Energy bounds for the spin-½ XX–Heisenberg chain with correlated random bonds

An infinite chain has spins Sₙ of length ½ (ħ = 1). A bond of type A adds 0.75 (SˣₙSˣₙ₊₁ + SʸₙSʸₙ₊₁) to H, and one of type B adds Sₙ·Sₙ₊₁. The letters form a Markov chain: A follows A with probability 1/4, and follows B with probability 1/2. Bound the ground-state energy per site, e.

Bounds are rounded outwards (lower ones down, upper ones up). Gaps and percentages come from the printed numbers.

A and B have frequencies 2/5 and 3/5. Share each term equally among the windows of three spins that hold it. H is the sum of the windows' operators, so e is at least the mean of their lowest levels.

bonds | frequency | operator | lowest level
AA | 1/10 | 0.375 (Sˣ₁Sˣ₂ + Sʸ₁Sʸ₂) + 0.375 (Sˣ₂Sˣ₃ + Sʸ₂Sʸ₃) | −3√2/16 ≈ −0.2652
AB | 3/10 | 0.375 (Sˣ₁Sˣ₂ + Sʸ₁Sʸ₂) + 0.5 S₂·S₃ | −0.4100
BA | 3/10 | 0.5 S₁·S₂ + 0.375 (Sˣ₂Sˣ₃ + Sʸ₂Sʸ₃) | −0.4100
BB | 3/10 | 0.5 S₁·S₂ + 0.5 S₂·S₃ | −0.5

So e ≥ −0.4226.

On four spins equal shares give −0.4415. Shares may depend on the word, if they still add up along the chain. These optimized and rounded ones do better:

bonds | frequency | operator | lowest level
AAA | 1/40 | 0.2 (Sˣ₁Sˣ₂ + Sʸ₁Sʸ₂) + 0.4 (Sˣ₂Sˣ₃ + Sʸ₂Sʸ₃) + 0.15 (Sˣ₃Sˣ₄ + Sʸ₃Sʸ₄) | −√113/40 ≈ −0.2658
AAB | 3/40 | 0.2 (Sˣ₁Sˣ₂ + Sʸ₁Sʸ₂) + 0.3 (Sˣ₂Sˣ₃ + Sʸ₂Sʸ₃) + 0.1 S₃·S₄ | −0.2263
ABA | 3/20 | 0.3 (Sˣ₁Sˣ₂ + Sʸ₁Sʸ₂) + 0.8 S₂·S₃ + 0.25 (Sˣ₃Sˣ₄ + Sʸ₃Sʸ₄) | −0.6471
ABB | 3/20 | 0.3 (Sˣ₁Sˣ₂ + Sʸ₁Sʸ₂) + 0.6 S₂·S₃ + 0.3 S₃·S₄ | −0.5552
BAA | 3/40 | 0.1 S₁·S₂ + 0.3 (Sˣ₂Sˣ₃ + Sʸ₂Sʸ₃) + 0.15 (Sˣ₃Sˣ₄ + Sʸ₃Sʸ₄) | −0.2074
BAB | 9/40 | 0.1 S₁·S₂ + 0.2 (Sˣ₂Sˣ₃ + Sʸ₂Sʸ₃) + 0.1 S₃·S₄ | −0.1747
BBA | 3/20 | 0.3 S₁·S₂ + 0.6 S₂·S₃ + 0.25 (Sˣ₃Sˣ₄ + Sʸ₃Sʸ₄) | −0.5409
BBB | 3/20 | 0.3 S₁·S₂ + 0.4 S₂·S₃ + 0.3 S₃·S₄ | −(5 + 2√7)/20 ≈ −0.5146

So e ≥ −0.4172.

From above, cut the chain into blocks in symmetrized ground states, so that cut bonds average to zero. For example, open blocks have ground energies −0.375 for A, −0.750 for B, −0.839 for AAA, −1.176 for AAB, −1.019 for ABA, −1.288 for ABB, −1.535 for BAB and −1.616 for BBB. Cuts chosen from left to right, each after seeing the bonds of the longest allowed block and the next bond, give e ≤ −0.31499 for blocks of up to 2 spins, −0.350 for 4, −0.362 for 6, −0.367 for 8 and −0.370 for 10.

In the optimized lower bounds below, each window may pass to the next any operator on their common spins, which can beat the shares printed above. A gap is the distance to −0.370, as a fraction of |e| ≈ 0.370.

spins | words | equal shares | gap | optimized | gap | time
3 | 4 | −0.4226 | 14% | −0.4226 | 14% | 0.09 s
4 | 8 | −0.4415 | 19% | −0.416 | 12% | 0.4 s
5 | 16 | −0.407 | 10% | −0.394 | 6.5% | 1 s
6 | 32 | −0.414 | 12% | −0.392 | 5.9% | 9 s

Hence −0.392 ≤ e ≤ −0.370. The lower bound comes from the optimized windows of six spins in this table, by a separate certificate that is not printed. As an uncertified estimate, a matrix-product state on a typical sample of 1500 bonds has −0.378 per site, which suggests that roughly 36% of this gap is the upper bound's.